Ground-state phase diagram of the Ising model on the rectangular lattice

The infinite rectangular lattice consists of the integer points (x, y), with metric R² = x² + 2y². Each site has a spin σ = ±1, and H = Σ J σᵢσⱼ, counting each pair once, with couplings labelled by symmetry class.

class | R² | example | pairs per site
1 | 1 | (0,0) to (1,0) | 1
2 | 2 | (0,0) to (0,1) | 1
4 | 4 | (0,0) to (2,0) | 1
8 | 11 | (0,0) to (3,1) | 2

Bound the ground-state energy per site, E₀, for all real J₁, J₂, J₄ and J₈.

With spatial averages C = ⟨σᵢσⱼ⟩, the energy per site is E = J₁C₁ + J₂C₂ + J₄C₄ + 2J₈C₈. An inequality that holds in every state of a small cluster can be averaged over all the cluster's symmetry images. That makes it a linear constraint on these moments in any configuration, periodic or not. Below, a, b, c, … are the values on a cluster's sites, in order, and brackets give the classes of their pairs.

On the straight row a (0,0), b (1,0), c (2,0) [ab, bc in class 1; ac in 4], ⟨(a−b+c)²⟩ = 3 − 4C₁ + 2C₄ ≥ 1, as the sum is odd, so L₁ = 1 − 2C₁ + C₄ ≥ 0.
On the sites of L₁, (a+b+c)² ≥ 1 gives L₂ = 1 + 2C₁ + C₄ ≥ 0.
On the 4-site cluster a (1,1), b (0,1), c (0,0), d (−2,0) [ab in 1; bc in 2; cd in 4; da in 8], one of a = b, b = c, c = d, d ≠ a must fail. Their failure rates obey (1 − C₁)/2 + (1 − C₂)/2 + (1 − C₄)/2 + (1 + C₈)/2 ≥ 1, or L₃ = 2 − C₁ − C₂ − C₄ + C₈ ≥ 0.
On a (0,1), b (1,1), c (−2,0), d (0,0) [ab in 1; da in 2; cd in 4; bc in 8], one of a = b, b = c, c = d, d ≠ a must fail. Their failure rates obey (1 − C₁)/2 + (1 − C₈)/2 + (1 − C₄)/2 + (1 + C₂)/2 ≥ 1, or L₄ = 2 − C₁ + C₂ − C₄ − C₈ ≥ 0.
On a (0,1), b (0,0), c (−2,0), d (1,1) [da in 1; ab in 2; bc in 4; cd in 8], one of a = b, b = c, c = d, d ≠ a must fail. Their failure rates obey (1 − C₂)/2 + (1 − C₄)/2 + (1 − C₈)/2 + (1 + C₁)/2 ≥ 1, or L₅ = 2 + C₁ − C₂ − C₄ − C₈ ≥ 0.
On a (1,0), b (3,0), c (0,1), d (0,0) [da in 1; cd in 2; ab in 4; bc in 8], one of a = b, b ≠ c, c ≠ d, d ≠ a must fail. Their failure rates obey (1 − C₄)/2 + (1 + C₈)/2 + (1 + C₂)/2 + (1 + C₁)/2 ≥ 1, or L₆ = 2 + C₁ + C₂ − C₄ + C₈ ≥ 0.
On a (4,0), b (1,1), c (−2,0), d (0,0), e (2,0) [cd, de, ea in 4; ab, bc in 8], one of a = b, b = c, c ≠ d, d ≠ e, e ≠ a must fail. Their failure rates obey 2(1 − C₈)/2 + 3(1 + C₄)/2 ≥ 1, or L₇ = 3 + 3C₄ − 2C₈ ≥ 0.
On a (1,0), b (−1,0), c (2,1), d (0,1), e (3,0) [ab, cd, ea in 4; bc, de in 8], one of a ≠ b, b ≠ c, c ≠ d, d ≠ e, e ≠ a must fail. Their failure rates obey 3(1 + C₄)/2 + 2(1 + C₈)/2 ≥ 1, or L₈ = 3 + 3C₄ + 2C₈ ≥ 0.
On a (−1,0), b (0,0), c (1,0), d (2,0), e (0,1), f (2,1), add these lines, whose means follow the arrows:
  −(bc + cd) − 2ab → −4C₁
  −(be + df) → −2C₂
  2ef + ac + bd → 4C₄
  −4af → −4C₈
  ce − ae → 0, in a further class 3, with R² = 3
  bf − de → 0, in a further class 5, with R² = 6
Over 2⁶ states the least sum is −6, so L₉ = 3 − 2C₁ − C₂ + 2C₄ − 2C₈ ≥ 0.
On the sites of L₉, add:
  −(bc + cd) − 2ab → −4C₁
  be + df → 2C₂
  2ef + ac + bd → 4C₄
  4af → 4C₈
  ae − ce → 0, in class 3
  de − bf → 0, in class 5
Over 2⁶ states the least sum is −6, so L₁₀ = 3 − 2C₁ + C₂ + 2C₄ + 2C₈ ≥ 0.
On the sites of L₉, add:
  2ab + bc + cd → 4C₁
  −(be + df) → −2C₂
  2ef + ac + bd → 4C₄
  4af → 4C₈
  ae − ce → 0, in class 3
  bf − de → 0, in class 5
Over 2⁶ states the least sum is −6, so L₁₁ = 3 + 2C₁ − C₂ + 2C₄ + 2C₈ ≥ 0.
On the sites of L₉, add:
  2ab + bc + cd → 4C₁
  be + df → 2C₂
  2ef + ac + bd → 4C₄
  −4af → −4C₈
  ce − ae → 0, in class 3
  de − bf → 0, in class 5
Over 2⁶ states the least sum is −6, so L₁₂ = 3 + 2C₁ + C₂ + 2C₄ − 2C₈ ≥ 0.

These, with the obvious 1 + C₂ ≥ 0, 1 − C₂ ≥ 0, 1 − C₄ ≥ 0, 1 + C₈ ≥ 0 and 1 − C₈ ≥ 0, enclose a polytope with 14 vertices. As E is linear, its least value at a vertex bounds E₀ from below.

vertex | k with Lₖ = 0 | C₁ | C₂ | C₄ | C₈ | E
I | 1, 3, 4, 5, 9 | 1 | 1 | 1 | 1 | J₁ + J₂ + J₄ + 2J₈
II | 1, 3, 4, 6, 10 | 1 | −1 | 1 | −1 | J₁ − J₂ + J₄ − 2J₈
III | 2, 3, 5, 6, 11 | −1 | 1 | 1 | −1 | J₂ + J₄ − J₁ − 2J₈
IV | 2, 4, 5, 6, 12 | −1 | −1 | 1 | 1 | J₄ + 2J₈ − J₁ − J₂
V | 2, 5, 7, 9 | −1/3 | 1 | −1/3 | 1 | (3J₂ + 6J₈ − J₁ − J₄)/3
VI | 1, 2, 7, 8, 9, 11 | 0 | 1 | −1 | 0 | J₂ − J₄
VII | 1, 2, 7, 8, 10, 12 | 0 | −1 | −1 | 0 | −J₂ − J₄
VIII | 1, 3, 8, 11 | 1/3 | 1 | −1/3 | −1 | (J₁ + 3J₂ − J₄ − 6J₈)/3
IX | 1, 7, 9 | 1/3 | −1/3 | −1/3 | 1 | (J₁ − J₂ − J₄ + 6J₈)/3
X | 1, 4, 7, 12 | 1/3 | −1 | −1/3 | 1 | (J₁ − 3J₂ − J₄ + 6J₈)/3
XI | 2, 7, 12 | −1/3 | 1/3 | −1/3 | 1 | (J₂ + 6J₈ − J₁ − J₄)/3
XII | 2, 6, 8, 10 | −1/3 | −1 | −1/3 | −1 | (−J₁ − 3J₂ − J₄ − 6J₈)/3
XIII | 1, 8, 10 | 1/3 | 1/3 | −1/3 | −1 | (J₁ + J₂ − J₄ − 6J₈)/3
XIV | 2, 8, 11 | −1/3 | −1/3 | −1/3 | −1 | (−J₁ − J₂ − J₄ − 6J₈)/3

Periodic structures realize these:
I: σ = +1 everywhere.
II: σ = −1 only where y ≡ 0 mod 2 (2-site cell).
III: σ = −1 only where x ≡ 0 mod 2 (2-site cell).
IV: σ = −1 only where x + y ≡ 0 mod 2 (2-site cell).
V: σ = −1 only where x ≡ 0 mod 3 (3-site cell).
VI: σ = −1 only where x ≡ 0, 1 mod 4 (4-site cell).
VII: σ = −1 only where x + 2y ≡ 0, 1 mod 4 (4-site cell).
VIII: σ = −1 only where x ≡ 0, 1, 2 mod 6 (6-site cell).
IX: σ = +1 only where x + 3y ≡ 0, 1 mod 6 (6-site cell).
X: σ = −1 only where x + 3y ≡ 0, 1, 2 mod 6 (6-site cell).
XI: σ = −1 only where x + 3y ≡ 0, 1, 4 mod 6 (6-site cell).
XII: σ = −1 only where 2x + 3y ≡ 0, 1, 2 mod 6 (6-site cell).
XIII: σ = −1 only at (−1,0), (0,0), (1,0), (4,0), (−1,1), (0,1), with periods (0,2), (6,0) (12-site cell).
XIV: σ = −1 only at (−1,0), (0,0), (2,0), (0,1), (1,1), (4,1), with periods (0,2), (6,0) (12-site cell).

As all 14 are realized, the bound is always exact. A realized vertex is a ground state wherever no adjacent vertex (in brackets) is lower, for example:
XII: J₁ + J₄ ≥ 0 (II), 3J₂ + 2J₄ ≥ J₁ (III), 2J₄ + 6J₈ ≥ J₁ (IV), J₁ + 6J₈ ≥ 2J₄ (VII), J₁ + 2J₂ ≥ 0 (XIII), J₂ ≥ 0 (XIV).
XIII: J₁ + 2J₄ ≥ 2J₂ (II), 6J₈ ≥ J₁ + 4J₂ + 2J₄ (VII), J₂ ≥ 0 (VIII), J₁ + 2J₂ ≤ 0 (XII).
XIV: 2J₂ + 2J₄ ≥ J₁ (III), J₁ + 4J₂ + 6J₈ ≥ 2J₄ (VI), J₁ + 2J₂ ≥ 0 (VIII), J₂ ≤ 0 (XII).

The last table starts from the box in which each moment has its own range, and admits the Lₖ by cluster size. It counts the region's vertices and those that a structure realizes. The searches whose results were kept took 0.8 s.

inequalities | vertices | realized | relative volume
none | 16 | 4 | 2.79
up to 3 sites | 12 | 4 | 1.40
up to 4 sites | 12 | 8 | 1.09
up to 5 sites | 14 | 10 | 1.03
up to 6 sites | 14 | 14 | 1.00